An exciton in a spherical nanocrystal with an ionized donor

An electron (1) and a hole (2) have the mass ratio m₂/m₁ = 1.5. In excitonic units, without image forces, H = −0.3∇₁² − 0.2∇₂² − 1/r₁ + 1/r₂ − 1/r₁₂, in the continuum ball r < 0.5, with ψ = 0 at its wall. Enclose E, the lowest L = 0 level.

Bounds are rounded outwards (lower ones, floors and orbital energies down, and upper ones and Ritz values up). Gaps and differences come from the printed numbers.

With T₁ and T₂ the kinetic terms, 0.1T₁ + 0.1T₂ − 1/r₁₂ is hydrogen-like with 1/μ = 0.1, so it's at least −μ/2 ≥ −5.00. The rest, with 0.9T₁ and 0.9T₂, has independent particles. Their orbitals, bounded by local energies and named as in hydrogen, put floors under the first levels. The last column is an estimate from above, from the largest basis below.
level | orbitals | their energies | floor | Ritz value
1 | 1s 1s | 5.55, 11.71 | 12.26 | 15.62
2 | 2p 2p | 18.06, 18.18 | 31.24 | 36.43
3 | 1s 2s | 5.55, 34.49 | 35.04 | 40.63
4 | 2s 1s | 36.30, 11.71 | 43.01 | 50.15
5 | 3d 3d | 32.59, 27.16 | 54.75 | 62.64
Given a floor ρ under level 2, Temple's inequality is E ≥ ⟨H⟩ − variance/(ρ − ⟨H⟩) for ⟨H⟩ < ρ. Lehmann's method optimizes it, and can use any later floor that exceeds the previous level's Ritz value, as at levels 2, 4 and 5.

Let x₁, x₂ and x₁₂ be the distances in units of the radius. Trial functions are (1 − x₁)(1 − x₂) times a polynomial Q in them.
Q = 1 has, in the unit ball, ⟨−½∇₁²⟩ = 5, ⟨−½∇₂²⟩ = 5, ⟨1/x₁⟩ = 5/2, ⟨1/x₂⟩ = 5/2 and ⟨1/x₁₂⟩ = 25/14. In H these count 2.4, 1.6, −2, 2 and −2 times. So ⟨H⟩ ≈ 12.000 + 8.000 − 5.000 + 5.000 − 3.571, and E ≤ 16.43. With variance 70.59, Temple subtracts 70.59/14.81: E ≥ 11.66, which is weaker than level 1's floor.
Q = 3 − x₁ + 2x₂ − x₁₂ has ⟨−½∇₁²⟩ = 10545/2026, ⟨−½∇₂²⟩ = 5214/1013, ⟨1/x₁⟩ = 2813/1013, ⟨1/x₂⟩ = 25219/11143 and ⟨1/x₁₂⟩ = 21337/11143. So ⟨H⟩ ≈ 12.492 + 8.235 − 5.554 + 4.526 − 3.830, and E ≤ 15.87. With variance 29.01, Temple subtracts 29.01/15.37: E ≥ 13.98.
Q = 11 + 3x₁ + 28x₂ − 7x₁₂ − 6x₁² − 4x₁x₂ − 17x₂² + x₁x₁₂ − 2x₂x₁₂ + 2x₁₂² has ⟨−½∇₁²⟩ ≈ 5.10842, ⟨−½∇₂²⟩ ≈ 5.03569, ⟨1/x₁⟩ ≈ 2.69825, ⟨1/x₂⟩ ≈ 2.27374 and ⟨1/x₁₂⟩ ≈ 1.92281. So ⟨H⟩ ≈ 12.260 + 8.057 − 5.397 + 4.547 − 3.846, and E ≤ 15.63. With variance 1.492, Temple subtracts 1.492/15.62: E ≥ 15.52.

All Q up to a given degree, with gaps relative to ⟨1/r₁₂⟩ ≈ 3.84:
degree | functions | level whose floor is used | Lehmann lower | Ritz upper | relative gap | seconds, given the integrals
0 | 1 | 2 | 11.6 | 16.43 | 1.3 | 0.008
1 | 4 | 2 | 14.4 | 15.83 | 0.37 | 0.01
2 | 10 | 2 | 15.573 | 15.6217 | 0.013 | 0.01
3 | 20 | 5 | 15.6140 | 15.61704 | 7.9e-4 | 0.02
4 | 35 | 5 | 15.61628 | 15.616455 | 4.6e-5 | 0.02
5 | 56 | 5 | 15.616411 | 15.6164362 | 6.6e-6 | 0.02
7 | 120 | 5 | 15.6164321 | 15.61643436 | 5.9e-7 | 0.03
9 | 220 | 5 | 15.61643391 | 15.61643429 | 9.9e-8 | 0.07
The first of these printed bounds to beat the floor 12.26 is at degree 1.

At degree 5, keeping only some powers of x₁₂, with the best Ritz value standing for E:
powers | functions | Lehmann | Ritz | E − Lehmann | Ritz − E
0 only | 21 | 15.35 | 15.73 | 0.27 | 0.11
0, 2, 4 | 34 | 15.531 | 15.631 | 0.085 | 0.015
0, 1 | 36 | 15.601 | 15.6209 | 0.015 | 0.0045

The best function's kinetic energies are 12.23 and 8.055, and the central charge contributes −5.378 and 4.546 (uncertified). As the radius varies:
radius | lower | upper
0.3 | 48.3263 | 48.3264
0.4 | 25.8264 | 25.8266
0.5 | 15.6164 | 15.6165
0.6 | 10.1804 | 10.1805